Lowest level of a polyomino of 16 squares with free and hard walls

A B C D ·
· E F G H
I J K L M
N · O P ·

In the union of these 16 unit squares, a particle has the energy ∫|∇ψ|² + ∮αψ², so that ∂ψ/∂n + αψ = 0 on the boundary. Here α = ∞ (hard, ψ = 0) along the left of A, the left of E and the left of O; and α = 0 (free, or Neumann) on every other wall. Bound the lowest eigenvalue λ, in the continuum. How does λ respond to a change of one wall?

Bounds are rounded outwards (lower ones down, upper ones up). Gaps come from the printed bounds.

Along a straight run of squares, the energy per unit probability is at least the lowest level of an interval with the same length and end coefficients.

direction | runs | length | α at the ends | level ≥
along x | ABCD, EFGH | 4 | 0, ∞ | 0.154
along x | IJKLM | 5 | 0, 0 | 0
along x | N | 1 | 0, 0 | 0
along x | OP | 2 | 0, ∞ | 0.616
along y | A | 1 | 0, 0 | 0
along y | BEJ | 3 | 0, 0 | 0
along y | CFKO, DGLP | 4 | 0, 0 | 0
along y | HM, IN | 2 | 0, 0 | 0

No square's two runs are cheaper than I's, so slicing gives only λ ≥ 0.

From above, try a piecewise bilinear ψ with these corner values:

 0  3  8 13 15  ·
 0  0  7 13 16 18
 2  0  6 11 16 18
 2  2  0  9 14 17
 3  2  0  8 11  ·

Summed over A to P, ∫|∇ψ|² = (36 + 244 + 184 + 40 + 256 + 196 + 106 + 24 + 16 + 112 + 406 + 174 + 52 + 4 + 436 + 124)/6 = 1205/3 and ∫ψ² = (36 + 850 + 3874 + 7330 + 508 + 3178 + 7108 + 10416 + 88 + 184 + 1720 + 5712 + 9532 + 184 + 868 + 4030)/36 = 27809/18. So λ ≤ 7230/27809 ≤ 0.2600.

Hersch's method gives each shared edge its own number p, and adds p∫ψ² over that edge to the energy on one side and −p∫ψ² on the other, which changes nothing in total. Each square then separates into intervals with these Robin coefficients at their ends (α at walls), and λ is at least the lowest square's level. The table gives each interval's two coefficients and its ground state, with rounded constants and coordinates measured within the square, and adds up the exact levels, each rounded down.

square | x ends: ground state | y ends: ground state | level ≥
A | (∞, −0.94): sin(0.422x) | (0, 0): 1 | 0.177
B | (0.94, −0.58): sinh(0.407x + 0.46) | (0.38, 0): cos(0.580(1−y)) | −0.166 + 0.336 = 0.170
C | (0.58, −0.23): cos(0.440x − 0.92) | (−0.02, 0): cosh(0.142(1−y)) | 0.193 − 0.021 = 0.172
D | (0.23, 0): cos(0.462(1−x)) | (−0.04, 0): cosh(0.201(1−y)) | 0.213 − 0.041 = 0.172
E | (∞, −0.4): sin(1.26x) | (−0.83, −0.38): cosh(1.19(1−y) − 0.33) | 1.598 − 1.420 = 0.178
F | (0.4, −0.21): cos(0.316x − 0.90) | (0.05, 0.02): cos(0.263y − 0.19) | 0.099 + 0.069 = 0.168
G | (0.21, −0.14): cos(0.199x − 0.81) | (0.09, 0.04): cos(0.358y − 0.25) | 0.039 + 0.128 = 0.167
H | (0.14, 0): cos(0.366(1−x)) | (0.04, 0): cos(0.199(1−y)) | 0.133 + 0.039 = 0.172
I | (0, 0.42): cos(0.606x) | (−0.18, 0): cosh(0.437(1−y)) | 0.367 − 0.192 = 0.175
J | (−0.42, 0.02): cosh(0.685(1−x) + 0.029) | (0, 0.83): cos(0.802y) | −0.470 + 0.643 = 0.173
K | (−0.02, −0.34): cosh(0.632x − 0.032) | (0.81, −0.05): cos(0.755y − 0.82) | −0.400 + 0.569 = 0.169
L | (0.34, −0.23): sin(0.175x + 0.48) | (0.26, −0.09): cos(0.372y − 0.61) | 0.030 + 0.138 = 0.168
M | (0.23, 0): cos(0.462(1−x)) | (0, −0.04): cosh(0.201y) | 0.213 − 0.041 = 0.172
N | (0, 0): 1 | (0, 0.18): cos(0.412y) | 0.169
O | (∞, −0.54): sin(1.12x) | (0, −0.81): cosh(1.04y) | 1.259 − 1.084 = 0.175
P | (0.54, 0): cos(0.675(1−x)) | (0, −0.26): cosh(0.533y) | 0.455 − 0.285 = 0.170

Hence λ ≥ 0.167, set by G. Subdividing tightens this. Each row below uses the optimal p on its grid for the lower bound, and Rayleigh–Ritz with piecewise biquadratic functions for the upper one. Graded parts grow as 1:3:5:… from both ends.

parts per side | numbers p | functions | lower | upper | gap/upper | time
1 | 21 | 78 | 0.171 | 0.238 | 28% | 8 ms
2 equal | 106 | 286 | 0.191 | 0.233 | 18% | 20 ms
4 graded | 468 | 1086 | 0.209 | 0.227 | 7.9% | 70 ms
8 graded | 1960 | 4222 | 0.2168 | 0.2238 | 3.1% | 0.2 s
16 graded | 8016 | 16638 | 0.2199 | 0.2228 | 1.3% | 1.1 s

With a single wall changed, the same two methods give these enclosures of λ, for seven of the 16 walls.

wall | α | lower | upper
left of O | ∞ → 0 | 0.1154 | 0.1179
left of A | ∞ → 0 | 0.2070 | 0.2125
left of E | ∞ → 0 | 0.1311 | 0.1348
bottom of N | 0 → ∞ | 0.2269 | 0.2297
bottom of OP | 0 → ∞ | 0.2769 | 0.2818
top of H | 0 → ∞ | 0.381 | 0.400
top of I | 0 → ∞ | 0.2289 | 0.2312